Making a bootstrap see the offset charge of a loop of four Josephson junctions

Superconducting islands 1, 2 and 3 and the ground, 0, are joined by the junctions 1–2, 1–3, 2–0 and 3–0. A junction of the default area, 1, has capacitance C and Josephson energy 1, in units of e²/2C. H = 4(n − g)ᵀc⁻¹(n − g) + V, where c is the capacitance matrix in units of C, nⱼ = −i ∂/∂φⱼ counts Cooper pairs, with no cut-off, the offset charges are g = (0.5, 0, 0.5), and
  V = −cos φ₂ − cos φ₃ − cos(φ₁ − φ₃) − cos(φ₁ − φ₂).
Bound the ground energy E₀.

Bounds, including those on the charging energy, ε and the shift, are rounded outwards (lower ones down, upper ones up). Gaps and percentages come from the printed numbers.

Here c = [2, −1, −1; −1, 2, 0; −1, 0, 2], so the charging energy at g = 0 is 4n₁² + 4n₁n₂ + 4n₁n₃ + 3n₂² + 2n₂n₃ + 3n₃². With the offsets it is 4n₁² + 4n₁n₂ + 4n₁n₃ + 3n₂² + 2n₂n₃ + 3n₃² − 6n₁ − 3n₂ − 5n₃ + 2.75. With uⱼ = exp(iφⱼ), n − g has the same commutators as n, so squares alone can't prove more than the ground energy at g = 0. But charges are integers, which makes each of these products P nonnegative:
  n₁(n₁ − 1), n₂(n₂ − 1), n₃(n₃ − 1), (n₁ + n₂)(n₁ + n₂ − 1), (n₁ + n₃ − 1)(n₁ + n₃ − 2), (n₂ + n₃)(n₂ + n₃ − 1), (n₁ − n₃)(n₁ − n₃ − 1), (n₁ − n₂)(n₁ − n₂ − 1), (n₂ − n₃)(n₂ − n₃ + 1), (n₁ + n₂ + n₃ − 1)(n₁ + n₂ + n₃ − 2)

Subtracting
  0.6n₁(n₁ − 1) + 0.6n₃(n₃ − 1) + 0.6(n₁ + n₂)(n₁ + n₂ − 1)
leaves the charging energy 2.8n₁² + 2.8n₁n₂ + 4n₁n₃ + 2.4n₂² + 2n₂n₃ + 2.4n₃² − 4.8n₁ − 2.4n₂ − 4.4n₃ + 2.75, which is at least 0.45 for all real n. Its offset can only raise the energy, so E₀ ≥ 0.45 + min ε, where ε is the local energy of any exp F under 2.8n₁² + 2.8n₁n₂ + 4n₁n₃ + 2.4n₂² + 2n₂n₃ + 2.4n₃² + V. Take
  F = 0.3 cos φ₂ + 0.3 cos φ₃ + 0.5 cos(φ₁ − φ₃) + 0.3 cos(φ₁ − φ₂)
  ∂₁F = −0.5 sin(φ₁ − φ₃) − 0.3 sin(φ₁ − φ₂)
  ∂₂F = −0.3 sin φ₂ + 0.3 sin(φ₁ − φ₂)
  ∂₃F = −0.3 sin φ₃ + 0.5 sin(φ₁ − φ₃)
  ε = −0.474 − 0.15 cos φ₁ − 0.28 cos φ₂ − 0.28 cos φ₃ − 0.4 cos(φ₁ − φ₃) − 0.28 cos(φ₁ − φ₂) + 0.108 cos 2φ₂ + 0.09 cos(φ₂ + φ₃) − 0.15 cos(φ₂ − φ₃) + 0.108 cos 2φ₃ + 0.06 cos(φ₁ + φ₂ − φ₃) + 0.06 cos(φ₁ − 2φ₃) + 0.09 cos(φ₁ − φ₂ + φ₃) − 0.15 cos(φ₁ − φ₂ − φ₃) + 0.09 cos(φ₁ − 2φ₂) + 0.15 cos(2φ₁ − 2φ₃) + 0.06 cos(2φ₁ − φ₂ − φ₃) + 0.108 cos(2φ₁ − 2φ₂)
A sum of squares proves ε ≥ −1.56, so E₀ ≥ −1.11. On the charge states (0, 0, 0), (0, 0, 1), (0, 1, 0), (0, 1, 1), (1, −1, 0), (1, 0, 0),
  H = [2.75, −0.5, −0.5, 0, −0.5, 0; −0.5, 0.75, 0, −0.5, 0, −0.5; −0.5, 0, 2.75, −0.5, 0, −0.5; 0, −0.5, −0.5, 2.75, 0, 0; −0.5, 0, 0, 0, 2.75, −0.5; 0, −0.5, −0.5, 0, −0.5, 0.75],
and the vector (0.27, 1, 0.27, 0.23, 0.23, 1) gives E₀ ≤ −0.002.

Level L imposes ⟨O†O⟩ ≥ 0 on products of up to L of V's exponentials, or up to L − 1 and one charge, and ⟨O†PO⟩ ≥ 0 on products of up to L − 1. The duals are checked exactly. The gap is the distance to the best upper bound, relative to the shift E₀(g) − E₀(0) ≈ 0.273.

L | free moments | lower bound without P | with P | gap | seconds
1 | 38 | −1.26 | −1.08 | 2.4 | 0.06
2 | 340 | −0.7480 | −0.4797 | 0.18 | 9

A trial state with all |nⱼ| ≤ 9 gives E₀ ≤ −0.430. At g = 0, the last bound without P and a similar trial state put E₀(0) in [−0.7480, −0.7040], so the shift lies in [0.2243, 0.3180]. At level 2 the heaviest term with P is about 0.64 O†PO, with P = n₁(n₁ − 1) and O ≈ 1 − 0.1u₁u₃⁻¹ − 0.1u₁u₂⁻¹ − 0.1u₁⁻¹u₂ − 0.1u₁⁻¹u₃, rounded to tenths and without any smaller terms.

kept at level 2 (selected cases) | lower bound | part of the full gain
no P | −0.7480 | 0%
only ⟨P⟩ ≥ 0 | −0.6457 | 38.1%
only single islands' P | −0.5135 | 87.4%
only P = n₁(n₁ − 1) | −0.5820 | 61.9%
only P = n₂(n₂ − 1) | −0.7480 | 0%
only P = n₃(n₃ − 1) | −0.5820 | 61.9%
only P = (n₁ + n₂)(n₁ + n₂ − 1) | −0.5820 | 61.9%
only P = (n₁ + n₃ − 1)(n₁ + n₃ − 2) | −0.7480 | 0%
only P = (n₂ + n₃)(n₂ + n₃ − 1) | −0.7146 | 12.4%
only P = (n₁ + n₂ + n₃ − 1)(n₁ + n₂ + n₃ − 2) | −0.7480 | 0%
everything | −0.4797 | 100%

The last optimum without P has ⟨n⟩ = g, and its least ⟨P⟩ is ⟨n₃(n₃ − 1)⟩ = −0.12, which no integer charge allows.

As the first offset varies, with the products P shifted to follow it:

g₁ | E₀, from level 2 and a trial state
0 | [−0.480, −0.430]
0.1 | [−0.494, −0.435]
0.2 | [−0.510, −0.442]
0.3 | [−0.510, −0.442]
0.4 | [−0.494, −0.435]